Slowest relaxation of a stirred mixture of 3 species

N particles react by
2A ⇌ A + C, k = 1 forward, 1 back
A + B ⇌ 2B, k = 3 forward, 1 back
A + B ⇌ 2C, k = 1 forward, 3 back
at rates k·nn′/N, or k·n(n − 1)/N for like reactants. Bound the master equation's least nonzero decay rate Δ, over all compositions, as N → ∞.

All bounds are rounded outwards (lower ones down, upper ones up). The percentage width comes from the printed bounds.

Write dp/dt = −Hp/N. Detailed balance holds at A:B:C = 1:3:1, so H is similar to a sum of positive terms hᵢⱼ, one for each pair of particles. Two particles: H = [[2,−1], [−2,1]] on AA,AC; H = [[4,−2,−6], [−3,2,0], [−1,0,6]] on AB,BB,CC; and H = 0 on any other pair. So a pair term has norm 8.

Upper bounds. The fractions obey a′ = −a² − 4ab + ac + b² + 3c², b′ = 2ab − b² + 3c², c′ = a² + 2ab − ac − 6c². Near an equilibrium, linear observables are eigenfunctions up to an error of order 1/√N, so each nonzero eigenvalue x of the linearized dynamics is at least Δ. Its matrix is minus the Jacobian. For example, by composition A:B:C,
1:3:1 has [[13,−2,−7], [−6,4,−6], [−7,−2,13]]/5, x(x − 2)(x − 4) = 0, so Δ ≤ 2.

Lower bounds. H² sums products of pair terms that coincide (≥ 0), share one particle (T) or are disjoint (R ≥ 0). If T + tR ≥ κH for n particles and some fixed t, averaging over the n-subsets of N particles gives T + tR(n − 3)/(N − 3) ≥ κH(N − 2)/(n − 2). For large N the left side is at most H², so Δ ≥ κ/(n − 2). For n = 3, κ is the least generalized eigenvalue away from the zero mode. On the class of connected states on which H acts:
AAA,AAB,AAC,ABB,ABC,ACC,BBB,BBC,BCC,CCC: H = [[6,0,−2,0,0,0,0,0,0,0], [0,10,0,−2,−1,−6,0,0,0,0], [−6,0,4,0,0,−2,0,0,0,0], [0,−6,0,10,0,0,−6,0,−6,0], [0,−2,0,0,5,0,0,−2,0,−18], [0,−2,−2,0,0,8,0,0,0,0], [0,0,0,−6,0,0,6,0,0,0], [0,0,0,0,−3,0,0,2,0,0], [0,0,0,−2,0,0,0,0,6,0], [0,0,0,0,−1,0,0,0,0,18]], T = [[30,0,−14,0,0,4,0,0,0,0], [0,64,12,−28,−12,−48,12,2,12,18], [−42,4,20,0,0,−18,0,0,0,0], [0,−84,0,94,6,18,−60,0,−36,0], [0,−24,0,4,20,12,0,−2,0,−234], [12,−16,−18,2,2,32,0,0,0,0], [0,36,0,−60,0,0,42,0,18,0], [0,6,0,0,−3,0,0,0,0,0], [0,12,0,−12,0,0,6,0,6,0], [0,2,0,0,−13,0,0,0,0,216]], κ⁹ − 30κ⁸ + 277κ⁷ − 372κ⁶ − 6108κ⁵ + 20020κ⁴ + 25552κ³ − 121664κ² + 62656κ + 8064 = 0, κ = −3.725
That proves nothing.

Lower bounds on Δ as n grows. Knabe's version uses only the n-particle gap ε and the pair term's norm, and the other columns are κ/(n − 2):
n | largest matrix | gap ε of H ≥ | Knabe (ε − 8)/(n − 2) | t = 0 | t = 1 | t = 100 | seconds
3 | 10 | 0.4445 | none | fails (≈ −3.7) | fails (≈ −3.7) | fails (≈ −3.7) | 0.01
4 | 15 | 1.081 | none | fails (≈ −2.0) | fails (≈ −1.4) | 0.238 | 0.01
5 | 21 | 1.904 | none | fails (≈ −1.3) | fails (≈ −0.60) | 1.959 | 0.01
7 | 36 | 4.199 | none | fails (≈ −0.65) | 0.113 | 1.987 | 0.02
10 | 66 | 9.285 | 0.160 | fails (≈ −0.27) | 0.712 | 1.9933 | 0.03
15 | 136 | 22.14 | 1.08 | fails (≈ −0.016) | 1.42 | 1.9962 | 0.06
25 | 351 | 46.68 | 1.68 | 0.174 | 1.85 | 1.9979 | 0.6

So 1.9979 ≤ Δ ≤ 2, a width of 0.11% of the upper bound. A worst state (uncertified) at n = 25, t = 100 has mean composition 20.4:59.2:20.4%, against 20:60:20% for the best equilibrium above.